Three different atoms in a one-dimensional trap

Atoms A, B and C of masses 1, 3 and 1 move on a continuous line, each in a harmonic trap with ħ = ω = 1. Pairs repel by gδ(x − x′), with g(AB) = 3, g(AC) = 3 and g(BC) = 0.5. E is the third level of even parity of the internal motion, without the centre of mass's ½.

Bounds are rounded outwards (lower ones down, upper ones up). Gaps come from the printed numbers.

In mass-scaled coordinates this is a plane oscillator, where a pair of reduced mass μ makes a δ line of strength γ = g√μ: 3√(3/4) = 2.5981 for AB, 3√(1/2) = 2.1213 for AC and 0.5√(3/4) = 0.43301 for BC. Each ordering fills a wedge of angle φ, with cos²φ = (3/4) × (1/2)/1² = 3/8 (52.24°) for BAC, cos²φ = (3/4) × (3/4)/3² = 1/16 (75.52°) for ABC and cos²φ = (1/2) × (3/4)/1² = 3/8 (52.24°) for ACB. Free levels are 1, 3, 3, 3, 5, 5, 5, 5, …, and hard cores on all three pairs give 1 + 180°/52.24° in ACB, so 3 ≤ E ≤ 4.446.

In the free states with (2, 0), (1, 1) and (0, 2) quanta along and across AB, √π V = 2.5981 × [[1, 0, 0], [0, 0, 0], [0, 0, 1/2]] + 2.1213 × [[43/128, 0.0428, 45/128], [0.0428, 45/64, 0.2995], [45/128, 0.2995, 59/128]] + 0.43301 × [[0.4434, 0.1391, 0.0879], [0.1391, 45/256, −0.3102], [0.0879, −0.3102, 0.8809]] ≈ [[3.503, 0.151, 0.784], [0.151, 1.568, 0.501], [0.784, 0.501, 2.658]], with eigenvalues 1.361, 2.335 and 4.033, so first order estimates 3 + 2.335/√π = 4.317.

Weinstein weakens each line by letting it act on only n Hermite modes. With G their free resolvent, each negative eigenvalue of 1/γ + G(ε) is a level lifted above ε. Take ε = 3.24 and the mode exp(−x²/2), which leaves 2.74 for the motion across. On one line G = Γ(−1.12)/2Γ(−0.62) = −1.0706. Between lines √π G = Σⱼ C(2j, j) 4⁻ʲ cos²ʲφ/(2j + 1 − ε):
AB and AC: −1/2.24 − (3/16)/0.24 + (27/512)/1.76 + (135/8192)/3.76 + 0.00541/5.76 + …, so the whole series gives G = −0.6726
AB and BC: −1/2.24 − (1/32)/0.24 + (3/2048)/1.76 + 7.63×10⁻⁵/3.76 + 4.17×10⁻⁶/5.76 + …, so G = −0.3249
AC and BC: −1/2.24 − (3/16)/0.24 + (27/512)/1.76 + (135/8192)/3.76 + 0.00541/5.76 + …, so G = −0.6726.
On AB, AC and BC, 1/γ + G = [[0.3849 − 1.0706, −0.6726, −0.3249], [−0.6726, 0.4714 − 1.0706, −0.6726], [−0.3249, −0.6726, 2.3094 − 1.0706]], with eigenvalues −1.50, −0.013 and 1.46. Of four free levels under 3.24, two can stay, so E ≥ 3.24. At 3.29, [[−0.473, −0.591, −0.307], [−0.591, −0.386, −0.591], [−0.307, −0.591, 1.452]] lifts one of four, too few.

Rayleigh–Ritz with polynomials in each wedge's polar coordinates gives upper bounds. Gaps are relative to the shift from 3, about 0.728.
n | trial functions | lower | upper | gap | time
1 | hard cores | 3.24 | 4.45 | 166% | 0.12 s
2 | 19 | 3.723 | 3.764 | 5.6% | 0.14 s
4 | 61 | 3.72746 | 3.72782 | 0.049% | 0.17 s
8 | 127 | 3.727721 | 3.727805 | 0.012% | 0.24 s
16 | 271 | 3.727779 | 3.727805 | 0.0036% | 0.50 s
32 | 433 | 3.7277959 | 3.7278040 | 0.0011% | 1.2 s
So 3.7277959 ≤ E ≤ 3.7278040. Eight modes give 3.514 without AB (whose trial ⟨V⟩ is 0.297), 3.684 without AC (whose trial ⟨V⟩ is 0.065) and 3.641 without BC (whose trial ⟨V⟩ is 0.077).

The same methods enclose the other low levels of this symmetry.
level | free | bounds (lower at n = 8) | all cores hard
lowest | 1 | [2.2897, 2.2908] | 1 + 180°/75.52° ≈ 3.383 in ABC
second | 3 | [3.540901, 3.540950] | 1 + 180°/52.24° ≈ 4.446 in BAC
fourth | 3 | [4.1768, 4.1795] | 3 + 180°/75.52° ≈ 5.383 in ABC
fifth | 5 | [5.132774, 5.132776] | 1 + 360°/75.52° ≈ 5.767 in ABC
sixth | 5 | [5.48814, 5.48829] | 3 + 180°/52.24° ≈ 6.446 in BAC

Scaling all couplings:
g(AB), g(AC), g(BC) | lower at n = 16 | upper
0.3, 0.3, 0.05 | 3.1204283 | 3.1204285
1.5, 1.5, 0.25 | 3.455330 | 3.455341
6, 6, 1 | 4.019779 | 4.019791
30, 30, 5 | 4.3578286 | 4.3578291